The lowest S level of four bosons on a centre of charge 18, by projecting the repulsion

Four identical spinless bosons of unit mass and charge −1 move around a fixed charge Z = 18. In the continuum and in atomic units, H = Σᵢ(pᵢ²/2 − 18/rᵢ) + Σᵢ<ⱼ 1/rᵢⱼ. The sector S has L = 0 and even parity, with multiplets at E₁ ≤ E₂ ≤ …. Enclose E₁.

Bounds and ranges are rounded outwards (lower ends down, upper ends up), with the blocks' levels rounded down. The shares kept and each step's gap come from the printed numbers.

Without repulsion the orbitals lie at −162/n², and S begins with 1s⁴ at −648; 1s³2s at −526.5. So E₁ ≥ −648. As Z → ∞ the lowest level becomes 1s⁴. The hydrogenic Slater integrals of 1s⁴, in units of Z, are F⁰ = 5/8 for 1s².

For a projector P on pair functions, Cauchy–Schwarz gives 1/r₁₂ ≥ P(P r₁₂ P)⁻¹P (Bazley). With a single function this replaces ⟨1/r₁₂⟩ by 1/⟨r₁₂⟩. At Z = 18 the six pairs of 1s⁴ S are:
pair | number | ⟨1/r₁₂⟩ | ⟨r₁₂⟩ | share kept
1s² S | 6 | F⁰ = 11.25 | 0.1215 | 73%
Summed over pairs, that keeps 49.4 of a repulsion of 67.5.

Let P cover all pairs from 1s, so that a boson outside this set feels no repulsion. Lower all omitted orbitals of each l to the first of them, written for instance ≥2s (Fox). This comparison Hamiltonian splits into blocks. The inner block, with all four in the set, has one state, at −598.629. The others have infinitely degenerate levels. Here are the lowest few, one for each symmetry of the core, which is named by its largest component:
1s³ S + ≥2s: −461.315 − 162/4 ≥ −501.815
1s² S + ≥2s, ≥2s: −315.772 − 162/4 − 162/4 ≥ −396.772
No such block undercuts −598.629, so E₁ ≥ −598.629.

Next we add hydrogenic shells or compact orbitals r^(l+j) exp(−36r), j = 0, 1, …, whose one-boson levels are also replaced by lower bounds. Compact (1,1) means one s and one p in all. At each step E₁ lies above the lesser of the two block columns, and below full CI in the same orbitals, all verified in interval arithmetic. Gaps are relative to 65.229, the best CI energy's rise above −648, and times leave out the integrals and the other moves.
step | added | states | inner block's lowest level | lowest other block | CI | gap | seconds | other moves tried, and their gaps
1 | 1s | 1 | −598.629 | S + ≥2s at −501.815 | −580.499 | 28% | 0.1 | –
2 | compact (1,1) | 9 | −588.120 | S + ≥2s at −496.132 | −581.345 | 10% | 0.04 | 2s: 24%
3 | compact (2,2,1) | 64 | −585.190 | S + ≥2s at −494.743 | −582.338 | 4.4% | 0.08 | 2s: 8.5%
4 | compact (3,3,2,1) | 355 | −584.309 | S + ≥2s at −494.339 | −582.667 | 2.5% | 0.4 | 2s: 3.8%; 2p: 4.3%
5 | compact (5,4,3,2) | 1505 | −583.938 | S + ≥2s at −494.159 | −582.763 | 1.8% | 0.8 | 2s: 2.4%; 2p: 2.5%
6 | compact (7,6,5,4,3) | 13683 | −583.576 | S + ≥2s at −493.971 | −582.770 | 1.2% | 2.9 | 2s: 1.8%; 2p: 1.8%
7 | 2p | 15851 | −583.575 | S + ≥2s at −493.970 | −582.771 | 1.2% | 3.1 | 2s: 1.2%
Thus −583.575 ≤ E₁ ≤ −582.771, from step 7.

These diagnostics are uncertified, and use unrounded values. The last CI state's repulsion of 63.0 comes mainly from the pair symmetries below. The fourth column is the share that the projection misses in each step's own CI state. The last is how far the lowest inner level, whichever state that then is, falls if this symmetry's repulsion is dropped.
symmetry | pairs | repulsion | missed at steps 1–7 | fall
S | 6.00 | 62.9 | 27%, 6.7%, 3.3%, 2.3%, 1.8%, 1.3%, 1.3% | 64.4
In all 0.80 is missed, 99.96% of it in S pairs, against a last gap of 0.804. Traces aside, the CI state (in brackets, the inner block's) has 3.999 (3.999) s bosons, and in unscreened orbitals it includes 98.7% (98.7%) 1s⁴.

The S continuum starts at the lowest S level of three bosons, which a separate calculation puts in [−453.06, −453.05]. So E₁ is bound by 129.71 to 130.53. With the inner block's next level in place of its lowest, the lower bound on E₂ first clears −582.771 at step 1, with −501.815, and reaches −493.970 at step 7, which proves E₂ − E₁ ≥ 88.801.

Beyond first order, Δ = E₁ + (2)Z² − 3.75000Z lies in [−3.075, −2.271]. Projection and CI at other charges give:
Z = 6 (1s–2s + 25 compact): E₁ in [−51.957, −51.769], Δ in [−2.457, −2.269]
Z = 10 (1s, 2p + 25 compact): E₁ in [−165.159, −164.769], Δ in [−2.659, −2.269]